Bounding an observable with 2-RDM conditions: 6 electrons in 5 orbitals of the triplet [C]1COO1

The triplet C₂H₂O₂ (SMILES [C]1COO1, with its heavy atoms numbered from the left). Bond lengths in Å: C1–O4 1.38. We keep 6 electrons in 5 localized ROHF/6-31G* orbitals of the triplet, and freeze the other 24. Filled in the mean field: 1 = σ(C1–O4), 2 = p(O4). Half filled: 3 = sp(C1), 4 = p(C1). Empty: 5 = σ*(C1–O4).

H = Σ h_pq E_pq + ½ Σ (pq|rs)(E_pq E_rs − δ_qr E_ps), where E_pq = a_p†a_q + b_p†b_q, and a and b annihilate up and down electrons. Our bounds are for this finite model, defined by these rounded integrals, with h_pq = h_qp, (pq|rs) = (qp|rs) = (rs|pq) and all others zero. All energies are in millihartree.
h11 = −4024, h22 = −3244, h33 = −2502, h44 = −2454, h55 = −2690, h13 = 110, h15 = 216, h24 = 93, h35 = −179
(11|11) = 851, (11|22) = 655, (11|33) = 437, (11|44) = 469, (11|55) = 695, (22|22) = 740, (22|33) = 328, (22|44) = 378, (22|55) = 548, (33|33) = 615, (33|44) = 507, (33|55) = 490, (44|44) = 546, (44|55) = 504, (55|55) = 657
(12|12) = 66, (13|13) = 26, (14|14) = 18, (15|15) = 167, (23|23) = 4, (24|24) = 54, (25|25) = 26, (34|34) = 53, (35|35) = 44, (45|45) = 31
(11|13) = −56, (11|15) = −88, (11|24) = −40, (11|35) = 66, (22|13) = −54, (22|15) = −147, (22|24) = −111, (22|35) = 60, (33|13) = 35, (33|15) = 79, (33|24) = 52, (33|35) = −22, (44|13) = 13, (44|15) = 72, (44|24) = 52, (44|35) = −9, (55|13) = −27, (55|15) = −12, (55|24) = −8, (55|35) = 27
(12|14) = 5, (12|23) = −7, (12|25) = −25, (12|34) = 14, (12|45) = 27, (13|15) = 43, (13|24) = 20, (13|35) = 2, (14|23) = 5, (14|25) = 13, (14|34) = 17, (14|45) = 18, (15|24) = 72, (15|35) = −30, (23|25) = 7, (23|34) = 10, (23|45) = 1, (24|35) = −18, (25|34) = 4, (25|45) = 2, (34|45) = 13

We want two-sided bounds on A = s4, the probability that p(C1) is singly occupied, in the lowest triplet. Which conditions matter for it? The variational 2-RDM (two-electron reduced density matrix) lower bound, or bootstrap, is a semidefinite program. Its unknowns are the one- and two-body moments (expectation values), and it minimizes ⟨H⟩ under conditions that the true state meets. The moments that it finds, the minimizer, need not be those of any state. They can be taken real, and averaged over spin rotations and the changes of orbitals' signs that leave H unchanged. For an open shell, averaging over rotations makes the program smaller but the bound weaker. We start with the sum rules ⟨N⟩ = 6, ⟨E_pq N⟩ = 6⟨E_pq⟩ and ⟨S²⟩ = 2, and with ⟨O†O⟩ ≥ 0 for every O that removes two electrons (the P condition), adds two (Q) or moves one (G). To bound A, we minimize ⟨A⟩ or ⟨−A⟩ instead, with the ceiling ⟨H⟩ ≤ −11857.26, which is just above the energy of CI in the configurations 22110, 02112, 11121, 21120, 12111, 02211, 21021, 12012, 20112, 11220, 01122 and 22011. We build several such CI states with the help of the exact eigenvector, and pick one with a small error. At each step we try further conditions, going on to larger ones, up to a limit, if none gains much. We shortlist them by their results, and from that list keep the cheapest that narrows the range at least nine tenths as much as the best. Tables also give the gain in the energy bound.

For orbital 1, say, α1 = a1†a1, β1 = b1†b1, α1′ = 1 − α1, n1 = E11, m1 = 2 − n1, q1 = n1 − 1, S1 is its spin, and z1 and s1 project on zero and single occupation. A configuration lists the number of electrons in each orbital. We compare with a trial state, here the lowest triplet eigenvector, at −11857.384. Its main configurations, with their weights rounded down, are 22110 98.8%, 02112 0.51%, 11121 0.29%, 21120 0.08%, 12111 0.07%, 02211 0.05%. Numbers are computed in floating point unless they are called proved. Proved bounds are rounded outwards. Unproved energies and gains can be off by 1 in their last digit, as we round them so that they add up. Working uses the printed numbers, an expectation value given without working uses the unrounded moments, and a 0 may be a small number rounded.

The trial state has ⟨A⟩ = 0.9956. Adding λA to H, made Hermitian, would change its energy by λ⟨A⟩ − ½χλ² to second order, with χ = 0.0117 per hartree. So actual states with a small extra energy g can shift ⟨A⟩ by about √(2χg). P, Q and G bound the energy by −11860.279, which is g = 3.019 below the ceiling, and that suggests a range of ±0.0084. Diagonalizing H + λA for all λ shows that actual triplet states within that g shift it by −0.0152 and +0.0042 at most.

Step 1. The range is 0.9638 to 1.0000, a width of 0.0362. We always look at the end that is further from the trial state's value. Here that is the lower end, the minimizer of ⟨A⟩. We show a few of the moments, rounded, in units of 10⁻⁴. We mostly pick ones that differ a lot from the trial state's, or that A or a test below depends on.
moment | meaning | trial state | minimizer
q3 | excess electrons in sp(C1) | 0 | 124
s4 | p(C1) singly occupied | 9956 | 9638
z1 | σ(C1–O4) empty | 58 | 82
S1·S3 | spin correlation of σ(C1–O4) and sp(C1) | −2 | 45
E42 | an electron from p(O4) to p(C1) | 268 | 577
E51² | a pair from σ(C1–O4) to σ*(C1–O4) | −1429 | −1683
E42n4 | an electron from p(O4) to p(C1), times electrons in p(C1) | 269 | 538
Against the trial state, the minimizer changes the terms of H that move no electrons by +12.74. Among the others, it saves most on moving a pair from σ(C1–O4) to σ*(C1–O4) (−4.25), then two electrons from σ(C1–O4) and p(O4) to p(C1) and σ*(C1–O4) (−3.05), then an electron from σ(C1–O4) to σ*(C1–O4) (−2.53).

In the first two steps we search separately for broken equations ⟨[H, E_pq]⟩ = 0, and may reserve a numbered test for one of them, even if other kinds of test promise more. To find the other numbered tests, we scan thousands of simple inequalities at the minimizer, and pick a few that it breaks, favouring short ones with a large estimated gain.

(1) An eigenstate's energy doesn't change to first order when p(C1) is rotated into p(O4), so ⟨[H, E24]⟩ = 0. We write out the commutator's largest terms, with the moments as plain numbers, and add the others last.
⟨[H, E24]⟩ = ⟨56 − 52 s4 − 391 E42 − 219 E51E42 − 20 S3·S4 + 69 E42E53 − 60 E42n4 + …⟩ = 56 − 52(0.9638) − 391(0.0577) − 219(−0.0932) − 20(0.2447) + 69(0.0475) − 60(0.0538) + (−6.57) ≈ −7.68, which is impossible.

(2) The spin of sp(C1) can couple to σ(C1–O4) only while that holds one electron, and S1·S3 is −¾ in a singlet and ¼ in a triplet. So S1·S3 ≤ ¼ s1.
⟨¼ s1 − S1·S3⟩ = ¼(55) − 45 ≈ −31, which is impossible. The trial state gives 12.2.

(3) While p(C1) holds one electron, the other orbitals have spin ½ or 3/2, to make 1 in all. Then S4·S = ½(S² + S4² − (S − S4)²) is 1 or −½. So S4·S ≤ s4.
⟨S4·S⟩ = ⟨¾ s4 + S1·S4 + S2·S4 + S3·S4 + S4·S5⟩ = ¾(9638) + 25 + 0 + 2447 + 22 = 9722.5
⟨s4 − S4·S⟩ = 9638 − 9722.5 = −84.5, which is impossible. The trial state gives 7.6.

Erdahl's T1 condition is ⟨O†O + OO†⟩ ≥ 0 for any sum O of products of three annihilators. The three-body terms cancel. T2 is like T1, but for products of a creator followed by two annihilators. Braces limit O to some orbitals. Three sets in braces give the orbitals for each of O's three factors. Doublet or quartet limits O to that spin. We can ask that a few orbitals have a positive reduced density matrix, with only the electron numbers and spins that the other orbitals can complete. Its higher moments are new unknowns, shared with any other condition on those orbitals. The Brillouin conditions are ⟨[H, E_pq]⟩ = 0, which holds in any eigenstate.
A condition's cost is its number of Lagrange multipliers: one for an equation or inequality, and r(r + 1)/2 for each spin block with r rows, which makes 1000 for P, Q and G.
To search for good orbitals for a type of condition, we estimate the gains of many choices for the end that we look at, solve with up to three of the most promising, and list the best for that end. Other candidates may just take the orbitals of a numbered test. In all we solve with 13 conditions, and list 10.
condition | cost | energy gain | least ⟨A⟩ | greatest ⟨A⟩ | width
(3) alone | 1 | 0.000 | 0.9691 | 1.0000 | 0.0309
(1) alone | 1 | 0.000 | 0.9643 | 1.0000 | 0.0357
(3) for every choice of orbitals | 5 | 0.347 | 0.9752 | 1.0000 | 0.0248
Brillouin conditions | 10 | 0.000 | 0.9643 | 1.0000 | 0.0357
density matrix of {3,4} | 14 | 0.000 | 0.9679 | 1.0000 | 0.0321
density matrix of {1,3} | 14 | 0.064 | 0.9667 | 1.0000 | 0.0333
(2) for every choice of orbitals | 20 | 0.181 | 0.9711 | 1.0000 | 0.0289
T2 on {1,3}†{5}{1,5} | 24 | 0.300 | 0.9711 | 1.0000 | 0.0289
quartet T2 on {1,2,3} | 45 | 0.000 | 0.9638 | 1.0000 | 0.0362
T1 on {1,5}{1,3,5}{1,4,5} | 115 | 0.891 | 0.9774 | 1.0000 | 0.0226
The Brillouin conditions close 0% of the energy gap, and 1% of the range. We keep T1 on {1,5}{1,3,5}{1,4,5}.

Step 2. We look at the lower end, the minimizer of ⟨A⟩.
moment | meaning | trial state | minimizer
m2 | holes in p(O4) | 49 | 138
q3 | excess electrons in sp(C1) | 0 | 45
s4 | p(C1) singly occupied | 9956 | 9774
q3q4 | excess electrons in sp(C1) times excess electrons in p(C1) | −3 | −87
E51 | an electron from σ(C1–O4) to σ*(C1–O4) | 61 | 12

(4) An orbital that is empty or doubly occupied acts as a spin ½ (Anderson's pseudospin), which adding a pair flips. W = ¼[(n2 − 1)(n3 − 1) + (E23² + E32²)] is a product of the pseudospins of p(O4) and sp(C1). It is ¼ or −¾ if neither is singly occupied, and otherwise 0. So W ≤ ¼(1 − s3).
⟨¼(1 − s3) − W⟩ = ⟨¼ − ¼ q3 − ¼ s3 + ¼ m2q3 − ½ E32²⟩ = 2500 − ¼(45) − ¼(9954) + ¼(−30) − ½(3) = −8.75, which is impossible. The trial state gives 3.9.

(5) X = α3 + β3 + α4 − 1 takes integer values, so X(X − 1) ≥ 0.
⟨½X(X − 1)⟩ = ⟨1 − α3 − β3 − α4 + α3β3 + α3α4 + β3α4⟩ = 10000 − 5022 − 5022 − 5001 + 45 + 3309 + 1671 = −20, which is impossible. The trial state gives 6.2.

A triangle inequality says that the probabilities of an occupation pattern on three spin orbitals and of its opposite have a nonnegative sum.
We solve with 12 conditions, and list 8.
condition | cost | energy gain | least ⟨A⟩ | greatest ⟨A⟩ | width
(4) alone | 1 | 0.000 | 0.9784 | 1.0000 | 0.0216
Brillouin conditions | 10 | 0.000 | 0.9780 | 0.9999 | 0.0219
density matrix of {3,4} | 14 | 0.000 | 0.9787 | 1.0000 | 0.0213
(4) for every choice of orbitals | 20 | 0.000 | 0.9784 | 1.0000 | 0.0216
T1 on {1,3,5} | 37 | 0.290 | 0.9804 | 1.0000 | 0.0196
density matrix of {1,3,5} | 76 | 0.598 | 0.9842 | 1.0000 | 0.0158
quartet T2 on {1,2,4}†{1,4,5}{2,4,5} | 171 | 0.018 | 0.9775 | 1.0000 | 0.0225
all triangle inequalities | 240 | 0.005 | 0.9790 | 1.0000 | 0.0210
We keep the density matrix of {1,3,5}.

Step 3. We look at the lower end, the minimizer of ⟨A⟩.
moment | meaning | trial state | minimizer
m2 | holes in p(O4) | 49 | 137
q3 | excess electrons in sp(C1) | 0 | 34
s4 | p(C1) singly occupied | 9956 | 9842
m2q3 | holes in p(O4) times excess electrons in sp(C1) | −2 | −24
E51E42 | electrons from σ(C1–O4) to σ*(C1–O4) and from p(O4) to p(C1) | −746 | −875

(6) X = α2′ + α3 + β3 − 1 takes integer values, so X(X − 1) ≥ 0.
⟨½X(X − 1)⟩ = ⟨1 − α2′ − α3 − β3 + α2′α3 + α2′β3 + α3β3⟩ = 10000 − 69 − 5017 − 5017 + 20 + 36 + 38 = −9, which is impossible. The trial state gives 6.9.

(7) Let T = S2 + S4, the spin of p(O4) and p(C1), and R = S − T. They must couple to spin 1, so T·S = ½(S² + T² − R²) is 0 if T² = 0, and otherwise has these ranges: T² = ¾, −½ to 1; T² = 2, −1 to 2. So 4 T² − 3 T·S ≥ 0.
⟨T²⟩ = ⟨¾ s2 + ¾ s4 + 2 S2·S4⟩ = ¾(115) + ¾(9842) + 2(1) ≈ 7470
⟨T·R⟩ = ⟨S1·S2 + S2·S3 + S2·S5 + S1·S4 + S3·S4 + S4·S5⟩ = −12 + 24 + 17 + 6 + 2461 + 4 = 2500
With T·S = T² + T·R, ⟨4 T² − 3 T·S⟩ = ⟨T² − 3 T·R⟩ = 7470 − 3(2500) = −30, which is impossible. The trial state gives 28.1.

The stability condition is ⟨[O†, [H, O]]⟩ ≥ 0 for every combination O of the E_pq, which keeps N and S and so can't lower the energy.
We solve with 12 conditions, and list 10. From a long list like this one we also drop some at random, but never the best of all for that end.
condition | cost | energy gain | least ⟨A⟩ | greatest ⟨A⟩ | width
(7) alone | 1 | 0.000 | 0.9844 | 1.0000 | 0.0156
(6) alone | 1 | 0.000 | 0.9844 | 1.0000 | 0.0156
Brillouin conditions | 10 | 0.000 | 0.9851 | 0.9999 | 0.0148
(7) for every choice of orbitals | 10 | 0.000 | 0.9844 | 1.0000 | 0.0156
(6) for every choice of orbitals | 20 | 0.000 | 0.9844 | 1.0000 | 0.0156
T1 on {4}{1,3}{1,3,5} | 42 | 0.000 | 0.9850 | 1.0000 | 0.0150
doublet T2 on {2,4}†{3}{1,3,5} | 55 | 0.016 | 0.9848 | 1.0000 | 0.0152
doublet T1 on {1,5}{2,4}{1,3,5} | 136 | 0.265 | 0.9867 | 1.0000 | 0.0133
density matrices of {1,2,3} and {2,3,5} | 152 | 0.051 | 0.9864 | 1.0000 | 0.0136
stability condition | 325 | 0.000 | 0.9842 | 1.0000 | 0.0158
We keep doublet T1 on {1,5}{2,4}{1,3,5}.

Step 4. We look at the lower end, the minimizer of ⟨A⟩.
moment | meaning | trial state | minimizer
m2 | holes in p(O4) | 49 | 133
q3 | excess electrons in sp(C1) | 0 | 23
s4 | p(C1) singly occupied | 9956 | 9867
S2·S3 | spin correlation of p(O4) and sp(C1) | 9 | 25
E51E42 | electrons from σ(C1–O4) to σ*(C1–O4) and from p(O4) to p(C1) | −746 | −902

(8) While sp(C1) holds one electron, the other orbitals have spin ½ or 3/2, to make 1 in all. Then S3·S = ½(S² + S3² − (S − S3)²) is 1 or −½. So S3·S ≤ s3.
⟨S3·S⟩ = ⟨¾ s3 + S1·S3 + S2·S3 + S3·S4 + S3·S5⟩ = ¾(9964) + 2 + 25 + 2465 + 1 = 9966
⟨s3 − S3·S⟩ = 9964 − 9966 = −2, which is impossible. The trial state gives 0.5.

(9) This tests the amplitude for moving an electron from σ(C1–O4) to sp(C1) with the T2 operators u = b2†a3b3, v = b2†b1a3 and w = b2†a1b3, writing (u,v) for ⟨u†v + vu†⟩.
(u,u) = ⟨β2′α3β3 + β2α3′β3′⟩ = ⟨1 − β2′ − α3 − β3 + β2′α3 + β2′β3 + α3β3⟩ = 10000 − 67 − 5012 − 5012 + 38 + 21 + 30 = −2, which is already impossible
(v,v) = ⟨β1β2′α3 + β1′β2α3′⟩ = ⟨β1′ − β1′β2′ − β1′α3 + β2′α3⟩ = 85 − 9 − 50 + 38 = 64
(w,w) = ⟨α1β2′β3 + α1′β2β3′⟩ = ⟨α1′ − α1′β2′ − α1′β3 + β2′β3⟩ = 85 − 17 − 50 + 21 = 39
(u,v) = ⟨b3†b1 − b3†b1β2′ − b3†b1α3⟩ = 4 − (−4) − (−5) = 13
(u,w) = ⟨−a3†a1 + a3†a1β2′ + a3†a1β3⟩ = −4 + 6 + (−5) = −3
(v,w) = ⟨−a1†b3†b1a3⟩ = 1
For O = 9u − 2v + w, (O,O) = 81(−2) + 4(64) + 39 − 36(13) + 18(−3) − 4(1) = −393, which is impossible. The trial state gives 194.

We solve with 13 conditions, and list 10.
condition | cost | energy gain | least ⟨A⟩ | greatest ⟨A⟩ | width
(8) alone | 1 | 0.001 | 0.9867 | 1.0000 | 0.0133
(8) for every choice of orbitals | 5 | 0.001 | 0.9867 | 1.0000 | 0.0133
(9) with any coefficients | 6 | 0.000 | 0.9868 | 1.0000 | 0.0132
Brillouin conditions | 10 | 0.000 | 0.9876 | 0.9998 | 0.0122
T2 on {2,3} | 39 | 0.000 | 0.9867 | 1.0000 | 0.0133
quartet T1 | 55 | 0.000 | 0.9867 | 1.0000 | 0.0133
density matrix of {1,2,3} | 76 | 0.031 | 0.9878 | 1.0000 | 0.0122
all triangle inequalities | 240 | 0.000 | 0.9867 | 1.0000 | 0.0133
stability condition | 325 | 0.000 | 0.9867 | 1.0000 | 0.0133
density matrix of {1,2,4,5} | 361 | 0.870 | 0.9915 | 0.9980 | 0.0065
We keep the density matrix of {1,2,4,5}.

T2′ extends T2 by letting each of its two squares add its own single annihilators, on any of the same orbitals, to O.
For comparison, we add whole conditions to P, Q and G in place of ours.
condition | cost | energy gap | width | width with the Brillouin conditions too
all of T1 | 875 | 0.780 | 0.0110 | 0.0100
all of T2′ | 10455 | 0.058 | 0.0047 | 0.0042

For the member of the multiplet with Sz = S, which S₊ annihilates, instead of the average over rotations, P, Q and G alone would cost 2795 and leave an energy gap of 0.073.

For the conditions that we kept, the Lagrange multipliers write A and −A as constants plus terms with nonnegative expectation values (sum-of-squares certificates, too long to print). Rounding them and the trial state, checking in exact arithmetic and rounding the result outwards proves 0.9914 ≤ ⟨A⟩ ≤ 0.9981.